Zero-range trimers of two identical ⁵²Cr bosons and one ¹⁶⁸Er atom

Two identical ⁵²Cr bosons and one ¹⁶⁸Er atom are at rest in the continuum, with orbital angular momentum L = 0. Units are such that ħ²/2m = 1 and 13/42. The ⁵²Cr–¹⁶⁸Er and ⁵²Cr–⁵²Cr pairs have zero-range s-wave forces, which act only while the third particle's wave number q is below Λ = 1. The scattering length is a₁ = −50, −100, −1000, ∞, 1000, 300 or 10 for the first, with a₂ = 30. Enclose the trimers' energies E = −B.

Bounds and ranges are rounded outwards (lower ends down, upper ends up), with λ and each entry of Schur's maximum rounded up. Percentage excesses come from the printed bounds.

Counting levels. Below the dimer threshold, the number of levels under −B equals the number of eigenvalues above 1 of the Skorniakov–Ter-Martirosian kernel K(q, q′) on 0 < q < Λ (Birman–Schwinger). With k = ħ²/2m, a pair ij and its spectator l have kinetic energy κp² + νq², where κ = kᵢ + kⱼ and ν = kₗ + kᵢkⱼ/κ, and d(q) is the pair's inverse scattering amplitude. Passing a particle k from a pair κ to a pair κ′ contributes w/(π sin φ) times the Legendre function Q₀(z) = artanh(1/z), where sin φ = k/√(κκ′) and w counts the exchanges:
⁵²Cr–¹⁶⁸Er has κ = 55/42 and ν = 68/55, so d₁(q) = √(0.9441q² + (42/55)B) − 1/a₁;
⁵²Cr–⁵²Cr has κ = 2 and ν = 17/21, so d₂(q) = √((17/42)q² + (1/2)B) − 1/a₂;
w = 1 and sin φ ≈ 0.2364 give K₁₁ ≈ 1.347 Q₀[((55/42)q² + (55/42)q′² + B)/((13/21)qq′)]/√(d₁(q) d₁(q′));
w = √2 and sin φ ≈ 0.6179 give K₁₂ ≈ 0.7285 Q₀[(2q² + (55/42)q′² + B)/(2qq′)]/√(d₁(q) d₂(q′)).
K is symmetric, and its other blocks vanish. These decimals are rounded, and everything is calculated from the unrounded κ, ν and sin φ.

Scale invariance. At B = 1/a = 0 and without the cut-off, each block multiplies q^(is − 1/2) by 2w sinh(φs)/[s sin 2φ cosh(πs/2)], with q measured in units of √κ. At s = 0 these form the matrix [1.0390, 1.9389; 1.9389, 0], whose top eigenvalue is at most λ = 2.527. It falls to 1 at s₀ ∈ [1.04794, 1.04795], so when every a is infinite there is an Efimov tower, with energy ratios tending to exp(2π/s₀) ≈ 401.7. Since Q₀ is positive and falls as B grows, Schur's test rules out levels below −B if d(q) ≥ λq√(ν/κ) for all q < Λ. Take a₁ = ∞, where the threshold is at B ≈ 0.002222. The worst q is Λ, so B ≤ max of κ(λΛ√(ν/κ) + 1/a)² − νΛ², that is of 6.66 and 4.58.

Sharper tests. A trace of K² or K⁴ below 1 also excludes levels. For two-sided bounds, K is interpolated at n Gauss points on each of about 5 panels (more at shallower depths). Analyticity bounds the error in the Hilbert–Schmidt norm by a δ ∝ 3⁻ⁿ, and no eigenvalue moves by more. For the lowest level:
test | B ≥ | B ≤ | its excess over the best lower bound | time
Schur's test | – | 6.66 | 10354% | <0.01 s
tr K² < 1 | – | 0.110 | 73% | 0.05 s
tr K⁴ < 1 | – | 0.0713 | 12% | 0.05 s
n = 7, δ ≈ 0.099 | 0.039 | 0.11 | 73% | 0.09 s
n = 10, δ ≈ 0.0037 | 0.0626 | 0.0649 | 1.9% | 0.08 s
n = 14, δ ≈ 4.5×10⁻⁵ | 0.063693 | 0.063721 | 0.022% | 0.1 s
n = 19, δ ≈ 1.9×10⁻⁷ | 0.06370680 | 0.06370704 | 0.00038% | 0.1 s
At that level K's largest eigenvalues in size are about 1.000, −0.605, 0.184, −0.117 and 0.035; all but the 1 are slack in the traces. The leading eigenvector is 62% ⁵²Cr–¹⁶⁸Er and 38% ⁵²Cr–⁵²Cr. As the depth below threshold shrinks, the three highest eigenvalues rise (uncertified; the trace runs over all, unrounded):
depth | first | second | third | tr K²
6 | 0.0402 | 0.00015 | 8.2×10⁻⁷ | 0.002181
0.6 | 0.3706 | 0.0203 | 0.00134 | 0.1860
0.06 | 1.007 | 0.1866 | 0.0355 | 1.434
0.006 | 1.525 | 0.4890 | 0.1462 | 3.605
0.0006 | 1.834 | 0.7361 | 0.2606 | 5.710
6×10⁻⁶ | 2.007 | 0.8740 | 0.3237 | 7.266
6×10⁻⁸ | 2.026 | 0.8878 | 0.3296 | 7.449

The spectrum, with n = 19 (14 for the last column) and up to five levels. Depths are measured from the threshold.
a₁ | threshold B | depths of the levels | any other is shallower than
−50 | 0.002222 | [0.05525, 0.05526] | 2×10⁻⁷
−100 | 0.002222 | [0.05831, 0.05832] | 2×10⁻⁷
−1000 | 0.002222 | [0.06116, 0.06117] | 2×10⁻⁷
∞ | 0.002222 | [0.06148, 0.06149] | 2×10⁻⁷
1000 | 0.002222 | [0.06180, 0.06181] | 2×10⁻⁷
300 | 0.002222 | [0.06256, 0.06257] | 2×10⁻⁷
10 | 0.01310 | [0.08854, 0.08855] | 1×10⁻⁶